Casimir bounds for a Heisenberg magnet on an open chain of four sites

Site i has spin sᵢ and spin vector Sᵢ (ħ = 1). Enclose the lowest eigenvalue E₀ of
  (a) H = S₁·S₂ + 3S₂·S₃ + S₃·S₄, with all spins 1/2
  (b) H = 2S₁·S₂ + S₂·S₃ + 2S₃·S₄, with spin 1/2 on sites 1 and 4; 5/2 on sites 2 and 3
  (c) H = S₁·S₂ + S₂·S₃ + S₃·S₄, with all spins 3/2

Bounds are rounded outwards (lower ones down, upper ones up). Percentages come from the rounded numbers as printed.

(a) Giving each term its own lowest eigenvalue, E₀ ≥ −15/4. Larger blocks can do better, and the addition of angular momenta solves some of them.

If the spins of two groups of sites add up to p ≥ q, the scalar product of their spin vectors is at least −q(p + 1). Allowing stars (a site with some of its neighbours), write H as the sum of the left sides in
  S₂·S₃ ≥ −(1/2)·(3/2) = −3/4
  S₂·(S₁ + S₃) ≥ −(1/2)·2 = −1
  S₃·(S₂ + S₄) ≥ −1
The shared terms add up: 1 + 1 + 1 = 3 for S₂·S₃. So E₀ ≥ −11/4 = −2.75.

For an upper bound, take −a + 2b, where a = (1,2)(3,4), b = (1,4)(2,3) are products of singlets (↑↓ − ↓↑)/√2. Between two of them, Sᵢ·Sⱼ is −3/4 or 3/4 times the overlap if their bonds link i to j in an odd or even number of steps, and otherwise 0. So
  ⟨a|H|a⟩ = (3/4)(−1 − 1) = −3/2
  ⟨a|b⟩ = −1/2, ⟨a|H|b⟩ = (−3/8)(−1 − 3 − 1) = 15/8
  ⟨b|H|b⟩ = (3/4)(−3) = −9/4
and ⟨H⟩ = [−3/2 − 4·(15/8) + 4·(−9/4)]/[1 − 4·(−1/2) + 4] = −18/7 ≤ −2.5714.

Hence −2.75 ≤ E₀ ≤ −2.5714, a gap of 6.9% of the trial energy's depth below the spectrum's mean (at 0). Numerically (uncertified) E₀ ≈ −2.5729, so the lower bound has over 99% of the slack.

(b) Term by term, E₀ ≥ −63/4.

Allowing stars, write H as the sum of the left sides in
  2S₁·S₂ ≥ −2·(1/2)·(7/2) = −7/2
  S₃·S₄ ≥ −(1/2)·(7/2) = −7/4
  S₃·(S₂ + S₄) ≥ −(5/2)·4 = −10
Here 1 + 1 = 2 for S₃·S₄. So E₀ ≥ −61/4 = −15.25.

For an upper bound, take the state with
  S₂ + S₄ (spin 3) and S₁ + S₃ (spin 3) coupled to spin 0, with scalar product −12
In a group of sites at its largest spin p, Sᵢ acts as sᵢ/p times the group's spin, and an inner bond gives sᵢsⱼ. This gives ⟨H⟩ = 2·(−5/3) − 25/3 + 2·(−5/3) = −15.

Hence −15.25 ≤ E₀ ≤ −15, a gap of 1.7% of the trial energy's depth below the spectrum's mean (at 0). Numerically E₀ ≈ −15.1872, so the upper bound has 75% of the slack.

(c) Term by term, E₀ ≥ −45/4.

Allowing stars, write H as the sum of the left sides in
  S₃·S₄ ≥ −(3/2)·(5/2) = −15/4
  S₂·(S₁ + S₃) ≥ −(3/2)·4 = −6
So E₀ ≥ −39/4 = −9.75.

For an upper bound, take the state with
  S₁ + S₃ (spin 3) and S₂ + S₄ (spin 3) coupled to spin 0, with scalar product −12
This gives ⟨H⟩ = −3 − 3 − 3 = −9.

Hence −9.75 ≤ E₀ ≤ −9, a gap of 8.3% of the trial energy's depth below the spectrum's mean (at 0). Numerically E₀ ≈ −9.1812, so the lower bound has 76% of the slack.